Lehmann's bounds on two ¹A′ levels of Be₂H⁷⁺ (isosceles triangle with apex angle 120°, R = 0.8 bohr)

Two electrons move in the continuum around fixed nuclei: Be(1) and H are each a distance R from Be(2), at an angle of 120°, where R = 0.8. In atomic units Ĥ = h₁ + h₂ + 1/r₁₂, with h = −∇²/2 − 4/r_Be(1) − 4/r_Be(2) − 1/r_H. Energies omit the nuclear repulsion, 4/0.8 + 16/0.8 + 4/1.3856 ≈ 27.887. The point group is Cs, with Be(1) at (0.49, 0, 0), Be(2) at (−0.30, −0.12, 0) and H at (−0.80, 0.50, 0). In the sector ¹A′ (totally symmetric), the levels are E₀ ≤ E₁ ≤ …, with each multiplet counted once. Enclose the lowest few together.

Energy bounds are rounded outwards (lower ones and ρ down, upper ones up), and certified gaps are rounded up. The height above E₀ and its percentage come from the printed bounds.

The states of h below −3.36 are counted by the eigenvalues above 1 of its Birman–Schwinger kernel. Expanding that in 1518 Sturmians, with a bound on the rest, shows that eigenvalue number 14 is at most 0.955, so there are only 13: 9×a′ + 4×a″. Gaussian orbitals |i⟩ approximate those, and 5×a′ + 2×a″ more allow for correlation. Bounds on their residuals prove h ≥ Σ eᵢ|i⟩⟨i| − 3.36(1 − P), where P projects on all 20. These are the main ones used below, with their radius about the centre of charge, their mean inverse distance from each kind of centre (which shows where they sit) and their e:

orbital | √⟨r²⟩ | ⟨1/r_Be(1)⟩ | ⟨1/r_Be(2)⟩ | ⟨1/r_H⟩ | e
1a′ | 0.508 | 2.44 | 2.95 | 1.03 | −15.131
2a′ | 0.618 | 3.04 | 2.56 | 0.98 | −12.227
3a′ | 0.902 | 1.17 | 1.38 | 1.32 | −7.167
4a′ | 1.2 | 0.96 | 1.27 | 1.11 | −5.942
5a′ | 1.1 | 1.28 | 1.12 | 0.98 | −5.166
6a′ | 1.3 | 1.17 | 1.02 | 0.87 | −4.840

Without repulsion a configuration has its bare energy, the sum of its e. A state with an electron outside P is only known to lie above −15.131 − 3.36 = −18.491, a ceiling on every bound from these orbitals. Bazley's projection restores part of the repulsion: by Cauchy–Schwarz, 1/r₁₂ is at least the operator that is (Q r₁₂ Q)⁻¹ on a set Q of configurations and 0 elsewhere, so that replacement lowers every level.

Alone in Q, a configuration is lifted by 1/⟨r₁₂⟩, which is less than its true ⟨1/r₁₂⟩, while the others stay at their bare energies. The lowest few are:

sector | configuration | bare | ⟨r₁₂⟩ | bare + 1/⟨r₁₂⟩ | ⟨1/r₁₂⟩
¹A′ | (1a′)² | −15.131 − 15.131 = −30.262 | 0.6460 | −28.71 | 2.08
¹A′ | 1a′ 2a′ | −15.131 − 12.227 = −27.358 | 0.5232 | −25.45 | 2.61
¹A′ | (2a′)² | −12.227 − 12.227 = −24.454 | 0.7537 | −23.13 | 1.97
¹A′ | 1a′ 3a′ | −15.131 − 7.167 = −22.298 | 0.9214 | −21.21 | 1.41
¹A′ | 1a′ 4a′ | −15.131 − 5.942 = −21.073 | 1.189 | −20.23 | 1.17
¹A′ | 1a′ 5a′ | −15.131 − 5.166 = −20.297 | 1.156 | −19.43 | 1.15
¹A′ | 1a′ 6a′ | −15.131 − 4.840 = −19.971 | 1.282 | −19.19 | 1.07

That projection supplies a ρ ≤ Eₙ. Take the lowest n Ritz functions ψ of K correlated Gaussians, with upper bounds λ and residuals r = (Ĥ − λ)ψ. If their matrix of (Ĥ − x)(Ĥ − ρ) has k negative eigenvalues, then at least k levels lie between x and ρ, so Eₙ₋ₖ > x. That is Lehmann's bound. Even with half its kinetic energy, h is certified to stay above −24. So with T the electrons' kinetic energy and any s > 0, Ĥ + c ≥ (T + s)/2 for c = 48 + s/2. Dividing the product by Ĥ + c gives a weighted bound, in which (ρ + c)μ takes the place of ‖r‖² when x is near λ, for a certified μ ≥ 2⟨r|(T + s)⁻¹|r⟩. For comparison, "one by one" estimates the gap from applying that to single functions from the top down, each taking as its ρ the better of the result for the level above and Bazley's bound on it.

¹A′ has 14·15/2 (a′⊗a′) + 6·7/2 (a″⊗a″) = 126 configurations. With Q made from the lowest orbitals:

orbitals | size of Q | E₀ ≥ | E₁ ≥ | E₂ ≥
1 | 1 | −28.714 | −27.358 | −24.454
2 | 3 | −28.618 | −25.434 | −22.977
3 | 6 | −28.608 | −25.431 | −22.975
4 | 7 | −28.602 | −25.431 | −22.973
6 | 16 | −28.564 | −25.394 | −22.929
9 | 31 | −28.555 | −25.343 | −22.896
13 | 55 | −28.549 | −25.341 | −22.895
16 | 88 | −28.485 | −25.250 | −22.788
20 | 126 | −28.440 | −25.130 | −22.716

Take n = 2, ρ = −22.716, s = 10 and c = 53. In brackets is each Ritz value's gap to its weighted lower bound, with both rounded outwards:

K | λ₀ | λ₁ | seconds
8 | −28.040 (3.244) | −24.629 (5.447) | 0.5
16 | −28.264 (0.766) | −24.805 (1.986) | 1.0
32 | −28.316 (0.132) | −24.867 (0.482) | 1.9
64 | −28.324 (0.024) | −24.881 (0.069) | 4.5
128 | −28.3256 (0.0027) | −24.8833 (0.0083) | 13
256 | −28.32582 (0.00034) | −24.8835 (0.0012) | 46

At K = 256, the certified gaps compare with the estimates from the matrix's diagonal alone:

level | ‖r‖²/(ρ − λ) | unweighted gap | μ(ρ + c)/(ρ − λ) | weighted gap | one by one
E₀ | 2.60/5.60982 ≈ 0.46 | 0.47 | 6.01×10⁻⁵·30.284/5.60982 ≈ 0.00032 | 0.00034 | 0.00049
E₁ | 2.26/2.1675 ≈ 1.0 | 1.1 | 7.79×10⁻⁵·30.284/2.1675 ≈ 0.0011 | 0.0012 | 0.0011

level | leading configurations (uncertified) | best enclosure | height above E₀
E₀ | (1a′)² 98% | [−28.32616, −28.32582] | —
E₁ | 1a′ 2a′ 98% | [−24.8847, −24.8835] | [3.44112, 3.44266] (±0.022%)